Two electrons in a prolate quantum dot

Two electrons in a trap with frequencies 2.5, 2.5 and 1 have the relative Hamiltonian H = p² + ¼[6.25(x² + y²) + z²] + λ/r on ℝ³, in oscillator units, with λ = 4. E₁ ≤ E₂ ≤ … are its singlet levels that are even in z, with angular momentum 0 about that axis.

Bounds, including ρ, are rounded outwards (lower ones down, upper ones up). Gaps come from the printed numbers.

At λ = 0, the levels (i + ½) + 2.5(j + 1), with i even and j = 0, 2, …, begin with 3 at (0, 0), 5 at (2, 0), 7 at (4, 0), 8 at (0, 2), 9 at (6, 0) and 10 at (2, 2). The tangent 4/r ≥ 6/2.06 − 2r²/2.06³ takes 0.915142 off each squared trap frequency, leaving modes 0.29130 and 2.30973. So E₁ ≥ 5.368 from 2.91262 + 0.5 × 0.29130 + 1 × 2.30973 and E₂ ≥ 5.950 from 2.91262 + 2.5 × 0.29130 + 1 × 2.30973.

Trial functions are rᵏ Y(l, m = 0) exp(−0.4r²), with θ the angle from the z axis and |l| ≤ k ≤ D. H sends rᵏ to [l(l + 1) − k(k + 1)]rᵏ⁻² + λrᵏ⁻¹ + (1.6k + 2.4)rᵏ + (0.9225 − 1.3125 cos²θ)rᵏ⁺², and between l = 0, 2 and 4, cos²θ has diagonal 1/3, 11/21, 39/77 and couplings √(4/45) and √(16/245).

Levels rise with λ, and if Eₙ₊₁ ≥ ρ, a state with mean η < ρ and variance σ² proves Eₙ ≥ η − σ²/(ρ − η). So start from E₆ ≥ 10, and raise λ while the Ritz value of E₅ (D = 28) stays under that.
λ | Ritz values just below η | η − σ²/(ρ − η) | from here on
2.1 | 4.85, 6.29, 8.01, 9.50 | 9.9273 − (3.1×10⁻⁸)/(10 − 9.9273) | E₅ ≥ 9.927
2.8 | 5.33, 6.71, 8.34 | 9.8942 − (8.7×10⁻⁹)/(9.927 − 9.8942) | E₄ ≥ 9.894

At λ = 4, take ρ = 9.894. On the lowest three Ritz vectors, each negative eigenvalue μ of H − ρ against (H − ρ)² gives one of Lehmann's lower bounds ρ + 1/μ, from E₃ down. E₁'s gap is relative to its Coulomb shift 3.05.
D | functions | E₃ | E₂ | E₁ | σ² for E₁ | gap | time
4 | 9 | [7.51, 10.27] | [6.03, 7.77] | ≤ 6.103 | 0.30 | – | 8 ms
6 | 16 | [7.64, 9.36] | [6.10, 7.51] | [5.42, 6.06] | 0.072 | 21% | 10 ms
8 | 25 | [8.15, 9.04] | [7.32, 7.45] | [6.0418, 6.0462] | 0.012 | 0.14% | 20 ms
12 | 49 | [8.855, 8.913] | [7.4235, 7.4253] | [6.045074, 6.045119] | 0.00017 | 0.0015% | 30 ms
16 | 81 | [8.9072, 8.9087] | [7.425000, 7.425023] | [6.04510910, 6.04510948] | 1.4×10⁻⁶ | 1.2×10⁻⁵% | 50 ms
24 | 169 | [8.90857184, 8.90857203] | [7.425020279, 7.425020281] | [6.045109417, 6.045109418] | 5.5×10⁻¹¹ | 3.3×10⁻⁸% | 0.12 s
Neither 5 nor 5.950 could have served as Temple's ρ for E₁. E₁'s trial state has weights 0.5594, 0.3699, 0.0627, 0.0072, 0.0007 in l = 0, 2, 4, 6, 8, and under 0.0001 in each other l.